Six quantum particles joined as a network of 8 bonds: bounds from springs

Six distinguishable particles of mass 1 move in the one-dimensional continuum at zero total momentum. They are bonded along 12, 13, 15, 16, 23, 34, 36, 45, and H = Σpᵢ²/2mᵢ + Σ_bonds v(r), with ħ = 1. Bound the ground-state energy E for v = ln r and v = r^(3/2).

Bounds are rounded outwards (lower ones down, upper ones up), and the constants in their formulas in the safe direction. Percentages come from the printed numbers.

If the kinetic energy is at least Σap², with each p conjugate to its bond, then E is at least the sum of the lowest levels e(a) of ap² + v. The naive split divides each particle's 1/2m equally among its bonds. Any springs kr²/2 on the bonds give a split that wastes nothing: if their ground state has ⟨r²⟩ = (1/2)D on a bond, then a = kD²/2 and p = Σₗ⟨rₗ·r⟩pₗ/⟨r²⟩ (optimized Hall–Post). In the tables D, a and e are rounded down in turn, and sums count each bond of a row. For k = 1 the normal modes' z = ω² solve (z − 2)(z² − 6z + 6)(z² − 8z + 14) = 0, and are 1.27, 2, 2.59, 4.73, 5.41, so Σω = ΣD ≈ 8.65.
bonds | naive a | D | a
12, 16, 23, 36 | 1/8 + 1/4 = 3/8 | 1.070899 | 0.573412
13 | 1/8 + 1/8 = 1/4 | 0.915800 | 0.419344
15, 34 | 1/8 + 1/4 = 3/8 | 1.131787 | 0.640470
45 | 1/4 + 1/4 = 1/2 | 1.187484 | 0.705059

For v = ln r, scaling gives e(a) ≥ −0.529838 + (ln a)/2. The best springs obey k ∝ 1/D, solved by iteration (0.05 s) and rounded.
bond | naive e | e at k = 1 | tuned k | D | a | e
12 (×4) | −1.0203 | −0.80792 | 0.83 | 1.16786 | 0.56601 | −0.81441
13 | −1.2230 | −0.96437 | 1 | 0.97179 | 0.47218 | −0.90504
15 (×2) | −1.0203 | −0.75262 | 0.75 | 1.29954 | 0.63330 | −0.75825
45 | −0.8765 | −0.70458 | 0.69 | 1.40610 | 0.68210 | −0.72113
Summing over bonds gives E ≥ −8.2213 (naive), −6.40587 (k = 1) and −6.40031 (tuned k). Parabolas α + 4.24 kr²/2 that touch v lie above it, so envelope theory gives Σα + (1/2)Σω ≤ −8.9323 + 3.8844 × √4.24, and E ≤ −0.9338. A Gaussian with variances sD has ⟨H⟩ ≤ 0.97109/s + 4 ln s − 4.3529, so E ≤ −6.0154 at s = 0.243. Write it as exp(−ρ²/4s). Any function of this hyperradius ρ sees at most −0.77688∇² + 8 ln ρ − 9.9381 in 5 dimensions, the operator that reproduces those terms, so E ≤ −6.1366. A sum of 50 Gaussians reaches −6.2588 (13 s).
Thus −6.40031 ≤ E ≤ −6.2588. Relative to ⟨T⟩ = 4, the three splits fall short by 49%, 3.7% and 3.5%, and the envelope misses by 133%. Tuning the springs closes 4% of the gap left at k = 1.

For v = r^(3/2), scaling gives e(a) ≥ 1.00118 a^(3/7). The best springs obey k ∝ 1/D^(1/4), solved by iteration (0.05 s) and rounded.
bond | naive e | e at k = 1 | tuned k | D | a | e
12 (×4) | 0.6575 | 0.788856 | 0.96 | 1.091266 | 0.571613 | 0.787794
13 | 0.5526 | 0.689853 | 1 | 0.927525 | 0.430151 | 0.697417
15 (×2) | 0.6575 | 0.827147 | 0.95 | 1.160817 | 0.640060 | 0.826920
45 | 0.7438 | 0.861917 | 0.93 | 1.226764 | 0.699801 | 0.859157
Summing over bonds gives E ≥ 5.2414 (naive), 6.361488 (k = 1) and 6.361590 (tuned k). Parabolas α + 1.98 kr²/2 that touch v lie above it, so envelope theory gives Σα + (1/2)Σω ≤ 0.9889 + 4.2323 × √1.98, and E ≤ 6.9443. A Gaussian with variances sD has ⟨H⟩ ≤ 1.05806/s + 7.41205 s^(3/4), so E ≤ 6.3709 at s = 0.388. Functions of its hyperradius see at most −0.846448∇² + 2.29821 ρ^(3/2) in 5 dimensions, so E ≤ 6.3673. A sum of 50 Gaussians reaches 6.3648 (17 s).
Thus 6.361590 ≤ E ≤ 6.3648. Relative to the best upper bound, the three splits fall short by 18%, 0.052% and 0.050%, and the envelope misses by 9.1%. Tuning the springs closes 3% of the gap left at k = 1.